Eight s and d bosons between the U(5), O(6) and SU(3) limits: the lowest L = 2 level

In the interacting boson model of a nucleus, eight bosons occupy one s and five d states. With n_d the number of d bosons, d̃_m = (−1)^m d_(−m) and T_k = [d† × d̃] coupled to rank k,
H = 15 n_d − Q·Q + 2 T₃·T₃, Q = d†s + s†d̃ − 0.4 (√7/2) T₂,
in units of the quadrupole strength. Bound E, the lowest energy with angular momentum L = 2.

After allowing for any numerical error, bounds are rounded outwards (lower ones down, upper ones up), and gaps come from the printed numbers. In the pair matrices, diagonal elements are rounded down, and the others away from zero.

Q = 0.6 Q′ + 0.4 Q″ mixes generators of O(6) and SU(3), so Q·Q = 0.6 Q′·Q′ + 0.4 Q″·Q″ − 0.42 T₂·T₂. In the labels σ of O(6) and τ of O(5), Q′·Q′ = σ(σ + 4) − τ(τ + 3), while Q″·Q″ = C/2 − 3L(L + 1)/8 with the SU(3) Casimir C = λ² + μ² + λμ + 3λ + 3μ, and T₂·T₂ = [4n_d(n_d + 5) − 4τ(τ + 3) + L(L + 1)]/14. Also T₃·T₃ = τ(τ + 3)/2 − L(L + 1)/10. So at L = 2, H = f − 0.6 σ(σ + 4) − 0.2 C, with f = 15.6 n_d + 0.12 n_d² + 1.48 τ(τ + 3) − 0.12, and E is at least the sum of the parts' minima. This L allows τ = 1, 2, 4, 5, 7, … with n_d = τ, τ + 2, …, and f is least at n_d = 1, τ = 1. With σ ≤ 8 and C ≤ 16·19 (at λ = 16, μ = 0), E ≥ 21.52 − 57.6 − 60.8 ≥ −96.88. The first two parts both conserve τ, and together are tridiagonal in n_d, since σ(σ + 4) = 8·12 − P†P with P = d̃·d̃ − s². At τ = 1 the diagonal is (−10.88, 16.48, 54.4, 102.88) and the off-diagonal −0.6·(√588, √720, √396), with no eigenvalue below −17.80. Next, τ = 2 has none below 1.31, τ = 4 none below 52.75 and τ = 5 none below 84.77, nor do the remaining τ. So E ≥ −17.80 − 60.8 ≥ −78.60.

H is also a sum over 28 pairs, once one-body terms are shared among 7 partners. On the pair states (s², d²) of spin 0, (sd, d²) of spin 2 and d² of spin 4, the pair Hamiltonian, rounded so that its lowest eigenvalues can only fall, is [−1.4286, −4.4722; −4.4722, −1.44], [−0.3543, 1.4967; 1.4967, 8.04] and 4.96, with lowest eigenvalues ≥ −5.9066, −0.6132 and 4.96. So E ≥ 28·(−5.9066) ≥ −165.39. Fixing ⟨L·L⟩ = 6 gives −87.59. That optimum is no state, since its unrounded moments give ⟨|d†s − s†d̃|²⟩ ≈ −45 and ⟨T₃·T₃⟩ ≈ −5.9.

Squares of one-body operators can't be negative, so they can be subtracted from H first, as can any multiple of L·L − 6, which vanishes in this sector. The best choice, rounded, is O₁†·O₁ + 1.87 T₃·T₃ + 0.628 (L·L − 6), with O₁ = −0.4 d†s + 0.79 s†d̃ + 0.11 (√7/2) T₂. The pair matrices become [−1.5226, −3.059; −3.059, 9.4152], [−2.1226, 1.4165; 1.4165, 6.9507] and −2.3245, with lowest eigenvalues ≥ −2.32, −2.3386 and −2.3245. So E ≥ 28·(−2.3386) ≥ −65.49. Unrounded, the bound is −65.13. Reoptimized, it falls to −68.72 without the squares of rank 2 and −65.57 without T₃·T₃, while any other one kind can be left out to these digits.

The lowest L = 2 states of the three symmetry limits, and diagonalization (95 states), give upper bounds. The relaxations' moments are uncertified.
source | bound on E | ⟨n_d⟩ | ⟨n_d²⟩ | ⟨Q·Q⟩ | ⟨T₃·T₃⟩
U(5) vibrator | ≤ −32.47 | 1.00 | 1.00 | 50.28 | 1.40
O(6) γ-soft rotor | ≤ −41.39 | 3.33 | 13.25 | 94.19 | 1.40
SU(3) rotor | ≤ −14.71 | 5.04 | 27.40 | 100.79 | 5.21
diagonalization | ≤ −55.27 | 2.19 | 6.44 | 91.80 | 1.82
with squares (30 ms) | ≥ −65.13 | 1.94 | 7.06 | 94.21 | 0.00
pairs and L·L (20 ms) | ≥ −87.59 | 2.27 | 18.13 | 109.79 | −5.90
So −65.13 ≤ E ≤ −55.27, with the lower bound from the unrounded squares, which aren't printed. Relative to the quadrupole energy 91.80, the gaps are 45% for the separate Casimirs, 25% for the tridiagonal bound, 35% for pairs with ⟨L·L⟩ fixed and 11% with squares. Those last two fix only the mean of L·L, and mixing 3/136 of the true L = 16 level into the L = 0 one meets that at the energy (3/136)·138.88 + (133/136)·(−65.90) ≈ −61.38, which no positivity condition could exclude.

Two lower bounds and the upper bound, for even L up to 8:
L | tridiagonal | with squares | E ≤
0 | −92.83 | −68.71 | −65.90
2 | −78.60 | −65.13 | −55.27
4 | −59.77 | −55.16 | −39.47
6 | −36.63 | −38.80 | −19.15
8 | −9.37 | −16.47 | 5.23
E(2) − E(0) lies between 0.77 and 13.44, and the ratio [E(4) − E(0)]/[E(2) − E(0)] between 1.00 and 34.33.